Rydberg blockade on a 23-site patch of the maple-leaf lattice, at detuning Δ = 0

23 atoms sit on a triangular grid of spacing 1 (dots are empty):
   .   1   2   .   .   .   .
 .   3   4   .   .   .   .
   .   5   6   7   8   9  10
11  12  13  14  15   .   .
  16  17   .  18  19   .   .
 .  20  21   .  22   .   .
   .  23   .   .   .   .   .
A radius of 1.9 blockades 69 pairs. No such pair may be doubly excited. In units of half the Rabi frequency, H = −Σ σˣᵢ − Δk on the allowed configurations, where k counts excited atoms and Δ = 0. Bound the lowest energy E₀.

Bounds, including those on Hψ/ψ, ⟨k⟩ and the cliques' levels, are rounded outwards (lower ones down, upper ones up). Widths come from the printed bounds.

Keeping the blockade only inside the cliques {1,2,3,4}, {5,6,12,13}, {7,8,14,15}, {9,10}, {11,16}, {17,20,21,23}, {18,19,22} enlarges the space, which can only lower the energy. Each clique is then a superatom whose drive grows as √size, with lowest level −√4 = −2, −√3 > −1.733 and −√2 > −1.415, so E₀ ≥ −4×2 − 1.733 − 2×1.415 = −12.563.

Off-diagonal elements are ≤ 0, so E₀ ≥ min Hψ/ψ for any ψ > 0 (Barta). The N(k) configurations with k excitations leave at most F(k) atoms free to be excited. Take ψ = 0.54ᵏ. Then Hψ/ψ (last column) is lowest for an excited set that leaves the most free:
k | N | such a set | its free atoms | F | −k/0.54 − 0.54F ≥
0 | 1 | {} | {1…23} | 23 | −12.42
1 | 23 | {10} | {1…8,11…23} | 21 | −13.2
2 | 184 | {10,22} | {1…8,11,12,13,14,16,17,20,21,23} | 17 | −12.89
3 | 659 | {8,10,22} | {1…6,11,12,13,16,17,20,21,23} | 14 | −13.12
4 | 1121 | {8,10,22,23} | {1…6,11,12,13,16} | 10 | −12.81
5 | 894 | {1,6,8,10,22} | {11,16,17,20,21,23} | 6 | −12.5
6 | 292 | {1,6,8,10,11,22} | {20,21,23} | 3 | −12.74
7 | 19 | {1,6,8,10,11,18,20} | {} | 0 | −12.97
So this ψ gives E₀ ≥ −13.20. From above, ψ = 0.5ᵏ weights the rows by N×0.25ᵏ ≈ 1, 5.75, 11.5, 10.3, 4.38, 0.873, 0.0713, 0.00116. The unrounded weights give ⟨k⟩ ≥ 2.419, so E₀ ≤ −(2/0.5)⟨k⟩ ≤ −9.67.

Now let ψ be any function of k. Barta gives E₀ ≥ −12.88 if every ratio r(k) = ψ(k+1)/ψ(k) has F(k)r(k) ≤ 12.88 − k/r(k−1). Rounding each down:
  r(0) = 12.88/23 → 0.56
  r(1) = (12.88 − 1/0.56)/21 → 0.5282
  r(2) = (12.88 − 2/0.5282)/17 → 0.5349
  r(3) = (12.88 − 3/0.5349)/14 → 0.5193
  r(4) = (12.88 − 4/0.5193)/10 → 0.5177
  r(5) = (12.88 − 5/0.5177)/6 → 0.5369
  r(6) = (12.88 − 6/0.5369)/3 → 0.5682
and finally 12.88 − 7/0.5682 ≈ 0.56 ≥ 0. This is a tridiagonal eigenproblem with squared off-diagonals (k+1)F(k) = 23, 42, 51, 56, 50, 36, 21. Rayleigh's upper bound replaces F(k) by its mean (k+1)N(k+1)/N(k), giving 23, 2²×184/23 ≈ 32.0, 3²×659/184 ≈ 32.2, 4²×1121/659 ≈ 27.2, 5²×894/1121 ≈ 19.9, 6²×292/894 ≈ 11.8, 7²×19/292 ≈ 3.19.

Barta's and Rayleigh's bounds, each optimized separately, with parameters counted after symmetry and widths relative to the 10.0903 that driving provably gains:
  ψ(k), from the two tridiagonal eigenvalues (7 parameters): [−12.8763, −9.7142], 31%
  a factor per excited atom (23 parameters, 0.2 s): [−12.1224, −10.0419], 21%
  × a function of k (29 parameters, 0.1 s): [−11.4254, −10.0501], 14%
  × a factor per free atom (49 parameters, 1 s): [−10.3293, −10.0878], 2.4%
  eigenvector (all 3193 configurations): [−10.0904, −10.0903]

Elsewhere ψ(k) gives [−5.04, −4.37] at Δ = −4, [−21.34, −16.85] at Δ = 2 and [−141.05, −140.16] at Δ = 20. For large Δ the ends approach −7Δ − 21/Δ and −7Δ − 3.19/Δ.